Bottom of the lowest band, from local energies, in a rectangular lattice with plane group pm

A particle in the infinite continuum has H = −∇² + V, where

V = −0.5 C₁ + 0.4 C₂ − 0.5 C₃
C₁ = cos x
C₂ = cos y
C₃ = cos x sin y

The coordinates are the phases bᵢ·r of the cell's reciprocal basis, so ∇² = ∂x² + 2∂y², with energies in units of ħ²b₁²/2m. Reciprocal vectors G = (h, j) have integer entries, and |G|² = h² + 2j². Bound the least energy E₀, which is measured from V's mean.

Bounds are rounded outwards (lower ones down, upper ones up). Percentages come from the printed numbers.

Term by term V ≥ −(0.5×1 + 0.4×1 + 0.5×1) = −1.4, and subdividing the cell proves V ≥ v = −1.15. To improve on E₀ ≥ −1.15, write H = (∇ + ∇S)†·(∇ + ∇S) + ε, with S real and periodic. Here ε = V + ∇²S − |∇S|² is the local energy of exp(−S). The first term is nonnegative and annihilates exp(−S), so min ε ≤ E₀ ≤ max ε (Barta).

Build S from C₁, C₂ and C₃. Each symmetrized wave C below has −∇²C = tC, so its coefficient in ∇Cᵢ·∇Cⱼ is that in CᵢCⱼ times (tᵢ + tⱼ − t)/2.

wave | t | size at most
C₁ | 1 | 1
C₂ | 2 | 1
C₃ | 3 | 1
C₄ = sin y | 2 | 1
C₅ = cos x cos y | 3 | 1
C₆ = cos 2x | 4 | 1
C₇ = cos 2x sin y | 6 | 1
C₈ = cos 2y | 8 | 1
C₉ = cos x sin 2y | 9 | 1
C₁₀ = cos 2x cos 2y | 12 | 1

C₁² = 1/2 + (1/2) C₆, so |∇C₁|² = 1/2 − (1/2) C₆
C₁C₂ = C₅, so ∇C₁·∇C₂ = 0
C₁C₃ = (1/2) C₄ + (1/2) C₇, so ∇C₁·∇C₃ = (1/2) C₄ − (1/2) C₇
C₂² = 1/2 + (1/2) C₈, so |∇C₂|² = 1 − C₈
C₂C₃ = (1/2) C₉, so ∇C₂·∇C₃ = −C₉
C₃² = 1/4 + (1/4) C₆ − (1/4) C₈ − (1/4) C₁₀, so |∇C₃|² = 3/4 + (1/4) C₆ + (1/4) C₈ + (3/4) C₁₀

For S = s₁C₁ + s₂C₂ + s₃C₃, ε has mean −0.5 s₁² − s₂² − 0.75 s₃², and its terms include C₁ times −0.5 − s₁, C₂ times 0.4 − 2 s₂ and C₃ times −0.5 − 3 s₃.

The coefficients −0.5, 0.2 and −1/6 would make ∇²S cancel V. Tuned for a term-by-term estimate, S = −0.34 C₁ + 0.2 C₂ − 0.16 C₃ gives
ε = −0.117 − 0.16 C₁ − 0.02 C₃ − 0.0544 C₄ + 0.0514 C₆ + 0.0544 C₇ + 0.0336 C₈ − 0.064 C₉ − 0.0192 C₁₀.
The waves add up to at most 0.4570 in size, so E₀ ≥ −0.574.

Tuned for the true minimum, S = −0.32 C₁ + 0.17 C₂ − 0.16 C₃ gives
ε = −0.0993 − 0.18 C₁ + 0.06 C₂ − 0.02 C₃ − 0.0512 C₄ + 0.0448 C₆ + 0.0512 C₇ + 0.0225 C₈ − 0.0544 C₉ − 0.0192 C₁₀.
Subdivision proves −0.333 ≤ ε ≤ 0.24 everywhere.

Since min ε is concave in S, it can be maximized numerically, and then proved by subdivision. The listed waves join S in order of their terms' sizes in the last ε above. The shortfall is measured from the upper end of −0.17714 ≤ E₀ ≤ −0.17713, which Ritz's method and a Schur complement give in 475 fully symmetric functions (the ground state is positive, so it has that symmetry).

waves in S | rounded coefficients of C₁, C₂, C₃ | E₀ ≥ | relative shortfall | time
C₁, C₂ and C₃ | −0.32, 0.16, −0.16 | −0.330 | 86% | 45 ms
+ C₄, C₉ | −0.36, 0.18, −0.13 | −0.255 | 44% | 56 ms
+ C₆, C₇, C₈ | −0.44, 0.19, −0.15 | −0.217 | 23% | 60 ms
+ C₅, C₁₀ | −0.44, 0.19, −0.15 | −0.206 | 16% | 66 ms
+ 10 more from the previous row's ε | −0.46, 0.19, −0.16 | −0.190 | 7.3% | 0.2 s
+ 20 more from the previous row's ε | −0.47, 0.19, −0.16 | −0.1843 | 4.0% | 0.5 s

Add one wave to C₁, C₂ and C₃ and optimize again, for six of the seven others. C₄ with a rounded coefficient of −0.055 gives E₀ ≥ −0.273 (removing 37% of the shortfall), C₆ with 0.024 gives −0.292 (25%), C₇ with 0.015 gives −0.271 (39%), C₈ with 0.0074 gives −0.299 (20%), C₉ with −0.0082 gives −0.319 (7.2%) and C₁₀ with −0.0053 gives −0.302 (18%).

Second-order perturbation theory gives −0.5²×(1/2)/1 − 0.4²×(1/2)/2 − 0.5²×(1/4)/3 ≈ −0.1858, which is provably too low, by about 4.9% of |E₀|.